A few dressed operators in place of all of T1 and T2: 12 electrons in 8 orbitals of disulfur monoxide with its S2–S3 bond stretched to 2.25 Å

Disulfur monoxide (OS₂, SMILES O=S=S, with its heavy atoms numbered from the left), with its S2–S3 bond stretched from 1.91 to 2.25 Å. It lies in the xy plane. Bond lengths in Å: O–S2 1.45. We keep 12 electrons in 8 localized RHF/6-31G* orbitals, and freeze the other 28. Filled in the mean field: 1 = s(S3), 2 = p(O), 3 = πz(O–S2), 4 = σ(S2–S3), 5 = p(S3), 6 = πz(S2–S3). Empty: 7 = σ*(S2–S3), 8 = πz*(O–S2–S3).

H = Σ h_pq E_pq + ½ Σ (pq|rs)(E_pq E_rs − δ_qr E_ps), where E_pq = a_p†a_q + b_p†b_q, and a and b annihilate up and down electrons. Our bounds are for this finite model, defined by these rounded integrals, with h_pq = h_qp, (pq|rs) = (qp|rs) = (rs|pq) and all others zero. Repulsion integrals under 12 were replaced by their mean field. All energies are in millihartree.
h11 = −4250, h22 = −4096, h33 = −4019, h44 = −4292, h55 = −3755, h66 = −3723, h77 = −3751, h88 = −3663, h12 = −47, h14 = −230, h17 = 236, h24 = 46, h25 = −11, h27 = −2, h38 = −158, h45 = 2, h47 = 122, h68 = −47
(11|11) = 534, (11|22) = 170, (11|33) = 173, (11|44) = 329, (11|55) = 462, (11|66) = 409, (11|77) = 388, (11|88) = 247, (22|22) = 732, (22|33) = 565, (22|44) = 275, (22|55) = 181, (22|66) = 207, (22|77) = 265, (22|88) = 405, (33|33) = 558, (33|44) = 303, (33|55) = 184, (33|66) = 220, (33|77) = 271, (33|88) = 420, (44|44) = 519, (44|55) = 329, (44|66) = 342, (44|77) = 409, (44|88) = 341, (55|55) = 454, (55|66) = 368, (55|77) = 355, (55|88) = 242, (66|66) = 380, (66|77) = 345, (66|88) = 277, (77|77) = 392, (77|88) = 308, (88|88) = 389
(14|14) = 25, (15|15) = 97, (16|16) = 76, (17|17) = 64, (18|18) = 22, (23|23) = 26, (27|27) = 31, (28|28) = 12, (36|36) = 17, (38|38) = 125, (45|45) = 15, (46|46) = 22, (47|47) = 103, (48|48) = 13, (56|56) = 20, (57|57) = 19, (67|67) = 17, (68|68) = 74, (78|78) = 13
(11|17) = 24, (11|24) = 27, (11|27) = −43, (11|38) = −29, (11|47) = −104, (11|68) = 107, (22|17) = −26, (22|24) = −32, (22|27) = 103, (22|36) = −42, (22|38) = 166, (22|47) = 53, (22|68) = −83, (33|17) = −29, (33|24) = −28, (33|27) = 62, (33|36) = −22, (33|38) = 115, (33|47) = 69, (33|68) = −93, (44|12) = 13, (44|14) = 36, (44|17) = −62, (44|27) = −24, (44|36) = 26, (44|38) = −53, (44|47) = 43, (44|68) = −17, (55|14) = 16, (55|24) = 22, (55|27) = −35, (55|38) = −25, (55|47) = −79, (55|68) = 78, (66|14) = 17, (66|17) = −19, (66|24) = 16, (66|27) = −27, (66|38) = −30, (66|47) = −48, (66|68) = 62, (77|14) = 18, (77|17) = −25, (77|24) = 12, (77|27) = −24, (77|38) = −29, (77|47) = −18, (77|68) = 22, (88|17) = −28, (88|27) = 24, (88|38) = 25, (88|47) = 51, (88|68) = −57
(12|17) = −13, (14|17) = −37, (15|45) = 12, (15|57) = −12, (16|18) = 40, (16|46) = 14, (17|68) = 12, (23|28) = 16, (24|47) = −19, (24|68) = 15, (27|36) = −12, (27|38) = 45, (27|47) = 15, (27|68) = −23, (36|38) = −42, (36|47) = 18, (38|47) = −15, (45|57) = −13, (46|78) = −14, (47|68) = −65

Can we bound the energy E of the lowest singlet to within 0.5 with a few well-chosen sums of cubic operators? The variational 2-RDM (two-electron reduced density matrix) lower bound, or bootstrap, is a semidefinite program. Its unknowns are the one- and two-body moments (expectation values), and it minimizes ⟨H⟩ under conditions that the true state meets. The moments that it finds, the minimizer, need not be those of any state. They can be taken real, and averaged over spin rotations and the changes of orbitals' signs that leave H unchanged. We start with the sum rules ⟨N⟩ = 12, ⟨E_pq N⟩ = 12⟨E_pq⟩ and ⟨S²⟩ = 0, and with ⟨O†O⟩ ≥ 0 for every O that removes two electrons (the P condition), adds two (Q) or moves one (G). The three-index conditions T1 and T2 are large, so we impose them only on a few chosen operators, such as eigenvectors of their matrices at the current minimizer. Each can give a separate inequality, or a row of a small matrix, which covers their combinations too. At each step we try further conditions, shortlist them by their results, and from that list keep the cheapest that meets the target, or else the cheapest that gains at least half as much as the best.

For orbital 1, say, α1 = a1†a1, β1 = b1†b1, α1′ = 1 − α1, n1 = E11, m1 = 2 − n1, S1 is its spin, and z1 projects on zero occupation. A configuration lists the number of electrons in each orbital. The upper bound comes from a trial state, here the lowest singlet eigenvector, at −27716.90. Its main configurations, with their weights rounded down, are 22222200 76.7%, 22222101 6.0%, 22212111 3.4%, 22222002 3.0%, 21222111 2.6%, 22022202 1.5%. Numbers are computed in floating point unless they are called proved. Proved bounds are rounded outwards. Unproved energies and gains can be off by 1 in their last digit, as we round them so that they add up. Working uses the printed numbers, an expectation value given without working uses the unrounded moments, and a 0 may be a small number rounded.

Step 1. P, Q and G give −27723.59, which leaves a gap of 6.69. We show a few of the moments, rounded, in units of 10⁻⁴. We mostly pick ones that differ a lot from the trial state's, or that a test below depends on.
moment | meaning | trial state | minimizer
n7 | electrons in σ*(S2–S3) | 1339 | 1558
z6 | πz(S2–S3) empty | 375 | 442
S6·S7 | spin correlation of πz(S2–S3) and σ*(S2–S3) | 41 | 113
S6·S8 | spin correlation of πz(S2–S3) and πz*(O–S2–S3) | −925 | −1026
S7·S8 | spin correlation of σ*(S2–S3) and πz*(O–S2–S3) | −42 | −118
E86 | an electron from πz(S2–S3) to πz*(O–S2–S3) | −2782 | −2776
E74² | a pair from σ(S2–S3) to σ*(S2–S3) | −1554 | −1887
Against the trial state, the minimizer changes the terms of H that move no electrons by +14.3. Among the others, it saves most on moving an electron from πz(S2–S3) to πz*(O–S2–S3) (−6.6), then a pair from σ(S2–S3) to σ*(S2–S3) (−3.4), then two electrons from σ(S2–S3) and πz(S2–S3) to σ*(S2–S3) and πz*(O–S2–S3) (−3.3).

Erdahl's T1 condition is ⟨O†O + OO†⟩ ≥ 0 for any sum O of products of three annihilators. The three-body terms cancel. T2 is like T1, but for products of a creator followed by two annihilators.
We count one eigenvector for each spin multiplet, and mark the quartets with a star. T1's lowest eigenvalues are −95, −77, −55, −27, −11, −6.4, −4.0, −1.9. T2's lowest eigenvalues are −194, −184, −170, −152, −130, −125*, −112, −102, −100, −98. The lowest eigenvector of T2 begins 0.54 a6†a8b6 + 0.42 b6†b8b6 − 0.28 a6†b6a6 − 0.24 a8†a8b6 − 0.21 b8†b8b6. These terms carry 65% of its weight, and on their own give ⟨O†O + OO†⟩ = 1911, so the small terms are what makes it negative.

To find the numbered tests, we scan thousands of simple three-index inequalities at the minimizer, and pick a few that it breaks, favouring short ones with a large estimated gain.

(1) This tests the spins and occupations of πz(O–S2), πz(S2–S3) and πz*(O–S2–S3) with the T2 operators u = b6†a6a8, v = b3†a3a8 and w = b7†a7a8, writing (u,v) for ⟨u†v + vu†⟩.
(u,u) = ⟨α6β6′α8 + α6′β6α8′⟩ = ⟨α6′ − α6′β6′ − α6′α8 + β6′α8⟩ = 1153 − 442 − 1150 + 467 = 28
(v,v) = ⟨α3β3′α8 + α3′β3α8′⟩ = ⟨α3′ − α3′β3′ − α3′α8 + β3′α8⟩ = 284 − 181 − 284 + 225 = 44
(w,w) = ⟨α7β7′α8 + α7′β7α8′⟩ = ⟨β7 − α7β7 + α7α8 − β7α8⟩ = 779 − 216 + 320 − 399 = 484
(u,v) = ⟨−a3†b6†b3a6⟩ = −45
(u,w) = ⟨−a6†b7†b6a7⟩ = 75
(v,w) = ⟨−a3†b7†b3a7⟩ = −2
For O = 8u + 6v − w, (O,O) = 64(28) + 36(44) + 484 + 96(−45) − 16(75) − 12(−2) = −1636, which is impossible. The trial state gives 465. Mixing in 1636/2101 ≈ 78% of the trial state would repair it, so alone it can close at most that much of the gap.

T2′ extends T2 by letting each of its two squares add its own single annihilators, on any of the same orbitals, to O. Braces limit O to some orbitals. Eigenvectors halfway to the trial state are taken at the mean of its moments and the minimizer's. Hastings's perturbative operators are [T, a_p] for empty p and [T†, a_p] for filled p, where T = ½ Σ (pi|qj) E_pi E_qj/(ε_i + ε_j − ε_p − ε_q), over filled i, j and empty p, q, has the double excitations of first-order perturbation theory, and ε is the diagonal of the Fock matrix.
A condition's cost is its number of Lagrange multipliers: one for an equation or inequality, and r(r + 1)/2 for each spin block with r rows, which makes 6304 for P, Q and G. Its gain is the rise in the bound when we add it and solve again.
condition | cost | gain
lowest T2 eigenvector | 1 | 0.56
(1) alone | 1 | 0.10
3 lowest T1 eigenvectors halfway to the trial state as one matrix | 6 | 0.57
8 lowest T1 eigenvectors as separate inequalities | 8 | 0.41
8 lowest T2 eigenvectors as separate inequalities | 8 | 1.10
8 lowest T2 eigenvectors as one matrix | 29 | 1.33
8 lowest T2 eigenvectors halfway to the trial state as one matrix | 29 | 1.63
8 lowest T1 eigenvectors as one matrix | 36 | 0.57
T1 on {3,6,8} | 37 | 0.00
T2′ on the commutators [H, a_p] | 300 | 0.00
T2′ on the perturbative operators | 300 | 0.00
We keep the 8 lowest T2 eigenvectors as separate inequalities, and the gap falls to 5.59.

Step 2.
moment | meaning | trial state | minimizer
n7 | electrons in σ*(S2–S3) | 1339 | 1504
z1 | s(S3) empty | 15 | 21
n7n8 | electrons in σ*(S2–S3) times electrons in πz*(O–S2–S3) | 1094 | 1362
E41n7 | an electron from s(S3) to σ(S2–S3), times electrons in σ*(S2–S3) | 188 | 231
E74E86 | electrons from σ(S2–S3) to σ*(S2–S3) and from πz(S2–S3) to πz*(O–S2–S3) | 3223 | 3529

T1's lowest eigenvalues are −38, −20, −15, −3.4, −1.5. T2's lowest eigenvalues are −98, −87, −72, −70, −70, −63, −56, −55*, −48, −43. The lowest eigenvector of T2 begins 0.38 a8†b7a6 + 0.35 a6†a7b6 + 0.28 b6†b7b6 + 0.27 a7†b7a7 − 0.21 a8†a7b6. These terms carry 46% of its weight, and on their own give ⟨O†O + OO†⟩ = 591.

(2) This tests the amplitude for moving an electron from s(S3) to σ(S2–S3) with the T2 operators u = b1†a1a7, v = b1†a4a7 and w = b2†a1a2.
(u,u) = ⟨α1β1′α7 + α1′β1α7′⟩ = ⟨α1′ − α1′β1′ − α1′α7 + β1′α7⟩ = 42 − 21 − 41 + 22 = 2
(v,v) = ⟨β1′α4α7 + β1α4′α7′⟩ = ⟨α4′ − β1′α4′ + β1′α7 − α4′α7⟩ = 344 − 8 + 22 − 342 = 16
(w,w) = ⟨α1α2β2′ + α1′α2′β2⟩ = ⟨β2′ + α1′α2′ − α1′β2′ − α2′β2′⟩ = 381 + 8 − 6 − 23 = 360
(u,v) = ⟨−a4†a1 + a4†a1β1′ + a4†a1α7⟩ = −90 + 10 + 89 = 9
(u,w) = ⟨−a7†b2†b1a2⟩ = 25
(v,w) = 0
For O = 14u − 5v − w, (O,O) = 196(2) + 25(16) + 360 − 140(9) − 28(25) + 10(0) = −808, which is impossible. The trial state gives 851.

condition | cost | gain
lowest T1 eigenvector halfway to the trial state | 1 | 0.08
lowest T2 eigenvector | 1 | 0.30
5 lowest T1 eigenvectors as separate inequalities | 5 | 0.13
(2) with any coefficients | 6 | 0.02
8 lowest T2 eigenvectors as separate inequalities | 8 | 0.73
5 lowest T1 eigenvectors as one matrix | 15 | 0.13
8 lowest T2 eigenvectors as one matrix | 29 | 0.96
8 lowest T2 eigenvectors in one matrix with those kept | 108 | 1.17
We keep the 8 lowest T2 eigenvectors as separate inequalities, and the gap falls to 4.86.

Step 3.
moment | meaning | trial state | minimizer
n7 | electrons in σ*(S2–S3) | 1339 | 1482
z4 | σ(S2–S3) empty | 75 | 107
n7n8 | electrons in σ*(S2–S3) times electrons in πz*(O–S2–S3) | 1094 | 1348
E72E47 | electrons from p(O) to σ*(S2–S3) and from σ*(S2–S3) to σ(S2–S3) | 811 | 902
E74E86 | electrons from σ(S2–S3) to σ*(S2–S3) and from πz(S2–S3) to πz*(O–S2–S3) | 3223 | 3535

T1's lowest eigenvalues are −29, −19, −3.7, −2.8, −2.3. T2's lowest eigenvalues are −74, −64, −59, −56, −52, −48, −44*, −43, −39, −39. The lowest eigenvector of T2 begins 0.27 a2†b8a6 + 0.26 a4†b8a6 + 0.22 a6†b6a2 + 0.21 a6†b6a4 + 0.21 b2†b8b6. These terms carry 28% of its weight, and on their own give ⟨O†O + OO†⟩ = 172.

(3) This tests the amplitude for moving a pair from p(O) to σ(S2–S3) with the T2 operators u = b2†a4a7, v = b4†a4a7 and w = b4†a2a7.
(u,u) = ⟨β2′α4α7 + β2α4′α7′⟩ = ⟨α4′ − β2′α4′ + β2′α7 − α4′α7⟩ = 343 − 21 + 36 − 339 = 19
(v,v) = ⟨α4β4′α7 + α4′β4α7′⟩ = ⟨α4′ − α4′β4′ − α4′α7 + β4′α7⟩ = 343 − 107 − 339 + 112 = 9
(w,w) = ⟨α2β4′α7 + α2′β4α7′⟩ = ⟨α2′ − α2′β4′ − α2′α7 + β4′α7⟩ = 367 − 21 − 359 + 112 = 99
(u,v) = ⟨b4†b2α4′ − b4†b2α7⟩ = −28 − (−25) = −3
(u,w) = ⟨−a4†b4†b2a2⟩ = −43
(v,w) = ⟨−a4†a2 + a4†a2β4′ + a4†a2α7⟩ = −(−242) + (−28) + (−238) = −24
For O = 2u + 2v + w, (O,O) = 4(19) + 4(9) + 99 + 8(−3) + 4(−43) + 4(−24) = −81, which is impossible. The trial state gives 84.

Three sets in braces give the orbitals for each of O's three factors.
To search for good orbitals for a type of condition, we estimate the gains of many choices, solve with up to three of the most promising, and list the best. Other candidates may just take the orbitals of a numbered test. In all we solve with 11 conditions, and list 10.
condition | cost | gain
lowest T1 eigenvector | 1 | 0.04
lowest T2 eigenvector | 1 | 0.12
5 lowest T1 eigenvectors as separate inequalities | 5 | 0.07
(3) with any coefficients | 6 | 0.02
8 lowest T2 eigenvectors as separate inequalities | 8 | 0.43
5 lowest T1 eigenvectors as one matrix | 15 | 0.07
8 lowest T2 eigenvectors as one matrix | 29 | 0.55
T2 on {2,4}†{7}{2,4} | 46 | 0.02
8 lowest T2 eigenvectors in one matrix with those kept | 237 | 1.02
T2′ on the perturbative operators | 300 | 0.00
We keep the 8 lowest T2 eigenvectors as one matrix, and the gap falls to 4.31.

Step 4.
moment | meaning | trial state | minimizer
m6 | holes in πz(S2–S3) | 2095 | 2337
n8 | electrons in πz*(O–S2–S3) | 2676 | 2949
S6·S8 | spin correlation of πz(S2–S3) and πz*(O–S2–S3) | −925 | −1117
E86 | an electron from πz(S2–S3) to πz*(O–S2–S3) | −2782 | −2909
E74² | a pair from σ(S2–S3) to σ*(S2–S3) | −1554 | −1771
Against the trial state, the minimizer changes the terms of H that move no electrons by +13.3. Among the others, it saves most on moving an electron from πz(S2–S3) to πz*(O–S2–S3) (−5.2), then a pair from σ(S2–S3) to σ*(S2–S3) (−2.2), then two electrons from σ(S2–S3) and πz(S2–S3) to σ*(S2–S3) and πz*(O–S2–S3) (−2.1).

T1's lowest eigenvalues are −36, −10, −9.4. T2's lowest eigenvalues are −46, −44, −42, −39, −38, −37, −33*, −31, −31, −29. The lowest eigenvector of T2 begins 0.37 a8†a8b6 + 0.30 b8†b8b6 + 0.25 a8†b7a4 − 0.25 b3†b6b3 − 0.24 a6†a8b6. These terms carry 41% of its weight, and on their own give ⟨O†O + OO†⟩ = 1619.

condition | cost | gain
lowest T1 eigenvector halfway to the trial state | 1 | 0.03
3 lowest T1 eigenvectors as separate inequalities | 3 | 0.03
3 lowest T1 eigenvectors as one matrix | 6 | 0.03
8 lowest T2 eigenvectors as separate inequalities | 8 | 0.32
8 lowest T2 eigenvectors as one matrix | 29 | 0.45
T2 on {3,6}†{8}{3,6} | 46 | 0.01
16 lowest T2 eigenvectors as one matrix | 108 | 0.81
8 lowest T2 eigenvectors in one matrix with those kept | 416 | 0.96
We keep the 16 lowest T2 eigenvectors as one matrix, and the gap falls to 3.50.

Step 5. The unit is now 10⁻⁵.
moment | meaning | trial state | minimizer
m6 | holes in πz(S2–S3) | 20946 | 19603
z1 | s(S3) empty | 153 | 210
S2·S6 | spin correlation of p(O) and πz(S2–S3) | −149 | −599
S6·S7 | spin correlation of πz(S2–S3) and σ*(S2–S3) | 407 | 1132
E74² | a pair from σ(S2–S3) to σ*(S2–S3) | −15537 | −17488

T1's lowest eigenvalues are −252, −141, −6.1. T2's lowest eigenvalues are −604, −535, −464, −454, −369, −358*, −345, −342*, −314, −312. The lowest eigenvector of T2 begins 0.49 a7†a8b7 − 0.27 a7†b8a7 − 0.26 a6†a8b6 − 0.24 a7†b7a6 + 0.23 b7†b8b7. These terms carry 49% of its weight, and on their own give ⟨O†O + OO†⟩ = 2870.

(4) This tests the amplitude for moving an electron from s(S3) to σ(S2–S3) with the T2 operators u = b1†a1a4, v = b1†a6a8 and w = b4†a1a4.
(u,u) = ⟨α1β1′α4 + α1′β1α4′⟩ = ⟨β1′ − α1′β1′ + α1′α4′ − β1′α4′⟩ = 389 − 210 + 34 − 71 = 142
(v,v) = ⟨β1′α6α8 + β1α6′α8′⟩ = ⟨α6′ − β1′α6′ + β1′α8 − α6′α8⟩ = 9802 − 125 + 239 − 9628 = 288
(w,w) = ⟨α1α4β4′ + α1′α4′β4⟩ = ⟨β4′ + α1′α4′ − α1′β4′ − α4′β4′⟩ = 3127 + 34 − 71 − 944 = 2146
(u,v) = ⟨a6†a8†a4a1⟩ = −77
(u,w) = ⟨−b4†b1 + b4†b1α1′ + b4†b1α4′⟩ = −804 + 83 + 162 = −559
(v,w) = 0
For O = 4u + v + w, (O,O) = 16(142) + 288 + 2146 + 8(−77) + 8(−559) + 2(0) = −382, which is impossible. The trial state gives 235. So alone it can close at most 382/617 ≈ 62% of the gap.

condition | cost | gain
lowest T1 eigenvector halfway to the trial state | 1 | 0.01
(4) alone | 1 | 0.02
3 lowest T1 eigenvectors as separate inequalities | 3 | 0.01
3 lowest T1 eigenvectors as one matrix | 6 | 0.01
8 lowest T2 eigenvectors as separate inequalities | 8 | 0.09
16 lowest T2 eigenvectors as separate inequalities | 16 | 0.12
8 lowest T2 eigenvectors as one matrix | 24 | 0.11
T1 on {2,7}{3,8}{6,8} | 126 | 0.01
8 lowest T2 eigenvectors in one matrix with those kept | 889 | 0.53
We keep the 8 lowest T2 eigenvectors in one matrix with those kept, and the gap falls to 2.97.

Step 6. The unit is now 10⁻⁴.
moment | meaning | trial state | minimizer
m6 | holes in πz(S2–S3) | 2095 | 2017
S4·S8 | spin correlation of σ(S2–S3) and πz*(O–S2–S3) | 25 | 42
S7·S8 | spin correlation of σ*(S2–S3) and πz*(O–S2–S3) | −42 | −64
E74² | a pair from σ(S2–S3) to σ*(S2–S3) | −1554 | −1711
E83² | a pair from πz(O–S2) to πz*(O–S2–S3) | −2136 | −2248

T1's lowest eigenvalue is −2.6. T2's lowest eigenvalues are −20, −17, −16, −16, −15, −14, −13, −13, −13*, −12. The lowest eigenvector of T2 begins 0.31 a4†b6a6 − 0.30 a1†b6a6 − 0.30 b4†b8b6 + 0.28 a6†b8a4 − 0.17 a6†a8b4. These terms carry 38% of its weight, and on their own give ⟨O†O + OO†⟩ = 132.

condition | cost | gain
lowest T1 eigenvector | 1 | 0.00
lowest T2 eigenvector | 1 | 0.07
8 lowest T2 eigenvectors as separate inequalities | 8 | 0.13
8 lowest T2 eigenvectors as one matrix | 36 | 0.22
8 lowest T2 eigenvectors in one matrix with those kept | 1253 | 0.37
We keep the 8 lowest T2 eigenvectors as one matrix, and the gap falls to 2.75.

We stop here, at our limit of six steps.

These six additions cost 1078, and fall short of the target. Leaving out each addition in turn would lose 0.00, 0.00, 0.00, 0.00, 0.57 and 0.22. For comparison, P, Q and G would leave 5.83 with all of T1 at a cost of 15792, or 0.95 with all of T2′ at a cost of 164856.

For the conditions that we kept, the Lagrange multipliers write H as a constant plus terms with nonnegative expectation values (a sum-of-squares certificate, too long to print). Rounding them and the trial state, checking in exact arithmetic and rounding the result outwards proves −27719.65 ≤ E ≤ −27716.89.
Evaluating the certificate in the trial state shows where the remaining gap is, rounded so as to add up: 0.56 in Q, 1.12 in G, 0.85 in step 5's addition and 0.22 in step 6's addition. The other conditions have under 0.01 each.